Random isotopes in a harmonic edge-centred triangular lattice: the zero-point energy

Atoms of mass 1 on the infinite edge-centred triangular lattice (a B site divides each bond of a triangular lattice of A sites) have one displacement x each. An A site (1/4 of all) has 6 neighbours, and a B site has 2 neighbours. A bond costs ½K(x_i − x_j)², with K = 1. Independently, with probability 3/4, each A atom has its mass multiplied by 1/2.
Bound the quantum ground-state energy per atom, e, with ħ = 1.

Bounds and ranges, including those in percent, are rounded outwards (lower ends down, upper ends up). Gaps and other percentages come from the printed bounds.

Let ξ = 1 or 2 be the factor on an A atom's inverse mass, so that ξ_k = ⟨ξᵏ⟩ = 7/4, 13/4, 25/4, 49/4. With D the force-constant matrix in mass-weighted coordinates, e = ½ tr √D per atom. This is 0.7991565 to 0.7991723 if every ξ = 1, and 0.9217810 to 0.9217980 if every ξ = 2. It is jointly concave in the ξ's and, as a trace norm, jointly convex in their square roots. By Jensen's inequality, the uniform crystal with ξ = 7/4 gives e ≤ 0.894588, and that with ξ = 1.717 ≤ ⟨√ξ⟩² gives e ≥ 0.890843. With Φ the force constants, D has the spectrum of D′ = √Φ M⁻¹ √Φ, which is linear in the ξ's. Raising one ξ lowers D′^(−1/2), and with it the slope of e in any other, so e is also concave in the probability. Two pure domains thus give e ≥ 1/4 × 0.7991565 + 3/4 × 0.9217810 ≥ 0.891124.

At most μ₀ = 1 mode per atom can have ω > 0. The moments μ_k = tr Dᵏ per atom are sums over closed walks on the atoms. Staying has the weight 6/m on A and 2/m on B, and stepping along a bond −K/m. Using one A atom j times brings a factor ξ_j:
μ₁ = 3/2 + (3/2)ξ₁ = 33/8
μ₂ = 3 + 3ξ₁ + 9ξ₂ = 75/2
μ₃ = 6 + 9ξ₁ + 27ξ₂ + 54ξ₃ = 447
μ₄ = 12 + 24ξ₁ + 90ξ₂ + 3ξ₁² + 216ξ₃ + 324ξ₄ = 90795/16

Now 2e sums ω over the modes, and μ_k sums ω²ᵏ. By Hölder's inequality, e ≤ ½√(μ₀μ₁) ≤ 1.0156 and e ≥ ½√(μ₁³/μ₂) ≥ 0.6840. Polynomials that are nonnegative for ω ≥ 0 and have no odd power beyond ω, summed over the modes, do better:
(ω − 1.5)²(ω − 3.5)²(ω² + 10ω + 30.25) = ω⁶ − 34.25ω⁴ + 576.4375ω² − 1312.5ω + 833.765625 ≥ 0, so 2625e ≤ 833.765625μ₀ + 576.4375μ₁ − 34.25μ₂ + μ₃, or e ≤ 0.9045.
ω(ω − 1.5)²(ω − 3.5)²(484ω³ + 4840ω² + 16741ω + 21000) = 484ω⁸ − 14477ω⁶ + 143545.75ω⁴ − 641076.1875ω² + 578812.5ω ≥ 0, so 1157625e ≥ 641076.1875μ₁ − 143545.75μ₂ + 14477μ₃ − 484μ₄, or e ≥ 0.8518.

Such polynomials with n double roots need the moments up to μ_2n, and the best roots are Gauss nodes. The moments are exact, from an expansion in the fluctuations of ξ with the listed number of terms.
n | μ_2n/μ_(2n−1) | terms | e ≥ | e ≤ | gap/upper bound | seconds from n − 1 to n
2 | 12.7 | 35 | 0.855 | 0.902 | 5.2% | 0.002
3 | 13.0 | 165 | 0.8809 | 0.8959 | 1.7% | 0.002
4 | 13.1 | 360 | 0.8836 | 0.8934 | 1.1% | 0.003
5 | 13.2 | 1310 | 0.8890 | 0.8921 | 0.35% | 0.004
6 | 13.2 | 2660 | 0.88938 | 0.89170 | 0.26% | 0.007
8 | 13.2 | 17648 | 0.89052 | 0.89138 | 0.096% | 0.04
10 | 13.3 | 112126 | 0.89081 | 0.89125 | 0.049% | 0.2
12 | 13.3 | 691888 | 0.890901 | 0.891201 | 0.034% | 3
13 | 13.3 | 2176442 | 0.890994 | 0.891190 | 0.022% | 8
The moments haven't caught up with the lower bound from uniform crystals, and 0.891124 ≤ e ≤ 0.891190.

The random mixture lies at most 0.0074% above two pure domains. At other probabilities, with n = 12 or the domains for the lower bound:
probability | μ₁ | μ₂ | e ≥ | e ≤ | excess over domains
0.1 | 3.15 | 18 | 0.811418 (domains) | 0.811494 | at most 0.0093%
0.25 | 3.375 | 22.5 | 0.829812 (domains) | 0.829887 | at most 0.0090%
0.5 | 3.75 | 30 | 0.860468 (domains) | 0.860542 | at most 0.0086%
0.9 | 4.35 | 42 | 0.909518 (domains) | 0.909587 | at most 0.0076%